Thermal correlation of the spin-½ XY antiferromagnet on the hyperoctagon lattice at T = 6

The infinite hyperoctagon lattice has sites A, B, C and D in each cell (x,y,z). The bonds are A–B, A–C(1,0,0), A–D(0,0,−1), B–C, B–D, C–D(0,1,0) and their translates, where a bare letter means cell 0. Each site has Pauli matrices X, Y, Z, and H is the sum of XᵢXⱼ + YᵢYⱼ over bonds. Bound ⟨X₁X₂⟩, where spin 1 is on A and spin 2 is on B, in any equilibrium state at temperature T = 6 that has all of H's symmetries.

Bounds are rounded outwards (lower ones down, upper ones up), unless marked "about". Gaps come from the printed numbers.

In equilibrium no local operator a can lower the free energy, which gives the energy–entropy balance ⟨a†[H,a]⟩/T ≥ ⟨a†a⟩ ln(⟨a†a⟩/⟨aa†⟩). The right side is convex, and so at least its tangent (1 + t)⟨a†a⟩ − c⟨aa†⟩ whenever c ≥ eᵗ.

Number the nearby sites 3 = C(1,0,0), 4 = D(0,0,−1), 5 = C, 6 = D. Then [H, X₁] = −2iZ₁Y₂ − 2iZ₁Y₃ − 2iZ₁Y₄ and [H, Z₁] = −2iY₁X₂ + 2iX₁Y₂ − 2iY₁X₃ + 2iX₁Y₃ − 2iY₁X₄ + 2iX₁Y₄, and so on. Symmetry, with complex conjugation, reduces the averages needed below to m₁ = ⟨X₁X₂⟩, m₂ = ⟨Z₁Z₂⟩ and m₃ = ⟨X₂X₃⟩. Each inequality is scaled to whole numbers.

For a lower bound:
a = X₁X₂ + Y₁Y₂ − Z₁Z₂ has ⟨a†a⟩ = 3 + 4m₁ − 2m₂, ⟨aa†⟩ = 3 + 4m₁ − 2m₂ and ⟨a†[H,a]⟩ = −32m₁ − 32m₃, and with t = 0, c = 1 gives −m₁ − m₃ ≥ 0.
a = X₂ − X₁ − iY₁Z₂ + iZ₁Y₂ has ⟨a†a⟩ = 4 − 8m₁ − 4m₂, ⟨aa†⟩ = 4 + 4m₂ and ⟨a†[H,a]⟩ = 8 − 48m₁ − 8m₂ + 32m₃, and with t = 1, c = 11/4 gives 13 + 24m₁ + 53m₂ + 16m₃ ≥ 0.
a = Z₂ − iX₁Y₂ + iY₁X₂ − Z₁ has ⟨a†a⟩ = 4 − 8m₁ − 4m₂, ⟨aa†⟩ = 4 + 8m₁ − 4m₂ and ⟨a†[H,a]⟩ = 16 − 64m₁ − 16m₂ + 32m₃, and with t = 1, c = 11/4 gives 17 + 82m₁ − 17m₂ + 16m₃ ≥ 0.
Added with weights 64, 1, 3, these make 64 + 206m₁ + 2m₂ ≥ 0. As no m exceeds 1 in size, m₁ ≥ −33/103, about −0.320.

For an upper bound:
a = X₁X₂ + Y₁Y₂ + Z₁Z₂ has ⟨a†a⟩ = 3 − 4m₁ − 2m₂, ⟨aa†⟩ = 3 − 4m₁ − 2m₂ and ⟨a†[H,a]⟩ = −32m₁ + 32m₃, and with t = 0, c = 1 gives −m₁ + m₃ ≥ 0.
a = X₂ − X₁ + iY₁Z₂ − iZ₁Y₂ has ⟨a†a⟩ = 4 + 4m₂, ⟨aa†⟩ = 4 − 8m₁ − 4m₂ and ⟨a†[H,a]⟩ = −8 − 32m₁ − 8m₂, and with t = −1/8, c = 23/26 gives −101 − 968m₁ − 653m₂ ≥ 0.
a = Z₂ + iX₁Y₂ − iY₁X₂ − Z₁ has ⟨a†a⟩ = 4 + 8m₁ − 4m₂, ⟨aa†⟩ = 4 − 8m₁ − 4m₂ and ⟨a†[H,a]⟩ = −16 − 64m₁ + 16m₂ − 32m₃, and with t = −1/4, c = 11/14 gives −53 − 482m₁ + 53m₂ − 112m₃ ≥ 0.
Added with weights 1209, 1, 11, these make −684 − 7479m₁ − 70m₂ − 23m₃ ≥ 0. As no m exceeds 1 in size, m₁ ≤ −197/2493, about −0.079.

Imposing this for every a on k connected sites, at 12 equally spaced t up to ±1.1, with stationarity and positive density matrices on k + 1 sites, is a semidefinite program. Gaps are relative to the size of a 14-site cluster's uncertified −0.16.
k | shapes of k sites | unknown averages | m₁ ≥ | m₁ ≤ | gap | time
1 | 1 | 2 | −1.000 | 0.003 | 627% | 0.08 s
2 | 1 | 4 | −0.296 | −0.092 | 128% | 0.08 s
3 | 1 | 31 | −0.240 | −0.113 | 79% | 0.4 s

At k = 3, the range is [−0.635, 0.635] without the balance inequalities, [−0.632, −0.113] with only the negative t, [−0.242, −0.093] with only the positive t, and [−0.248, −0.111] with four t up to ±0.9. Leaving out stationarity changes neither end by as much as 0.001. At other temperatures, with the t spaced to suit, it is [−0.046, −0.038] at T = 24, [−0.100, −0.069] at T = 12, [−0.524, −0.158] at T = 3 and [−0.634, −0.196] at T = 3/2.